Matching powers in a factorization for a sech-type well on the line

A particle on the line has H = −d²/dx² + V with V = (45/4) sech²x − 9 sech⁴x − 9 sech⁶x (ħ²/2m = 1). E₀ is its lowest energy. Choose the factorization so as to cancel as much of V as possible. Does it give E₀ exactly?

Bounds are rounded outwards (lower ones down, upper ones up). Percentages come from the rounded numbers as printed.

The ground state has no node, so work among even states. Put y = sech²x ∈ (0, 1], so that y′ = −2y tanh x, tanh²x = 1 − y and V = 45y/4 − 9y² − 9y³.

For real W(x), integrating ‖ψ′ + Wψ‖² by parts gives H = A†A + U, with A = d/dx + W and U = V + W′ − W². As A†A ≥ 0, E₀ ≥ inf U, and a number lies under U if the difference can be written with no negative term. Take W = (b + ay) tanh x, and cancel the coefficients in U of
  y³: a² − 9 = 0, take a = 3
  y²: −a² + 2ab + 3a − 9 = 6b − 9 = 0, so b = 3/2

With W = (3/2 + 3y) tanh x,
  W′ = 9y² − 9y/2 and W² = 9/4 + 27y/4 − 9y³
  U = −9/4
is constant. A annihilates χ = exp(−∫W), and W → 3/2 as x → ∞, so χ is normalizable. So E₀ = −9/4 exactly.

For comparison: the state ψ = (sech x)^a has ⟨yⁿ⁺¹⟩/⟨yⁿ⟩ = 2(a + n)/(2a + 2n + 1), and kinetic energy a²/(2a + 1). So ⟨H⟩ = a²/(2a + 1) + 45a/(2(2a + 1)) − 36a(a + 1)/((2a + 1)(2a + 3)) − 72a(a + 1)(a + 2)/((2a + 1)(2a + 3)(2a + 5)), which has a minimum near a = 3.73, and a = 4 gives E₀ ≤ 16/9 + 10 − 80/11 − 960/143 = −2842/1287 < −2.208. That is too high by 1.9% of the binding energy.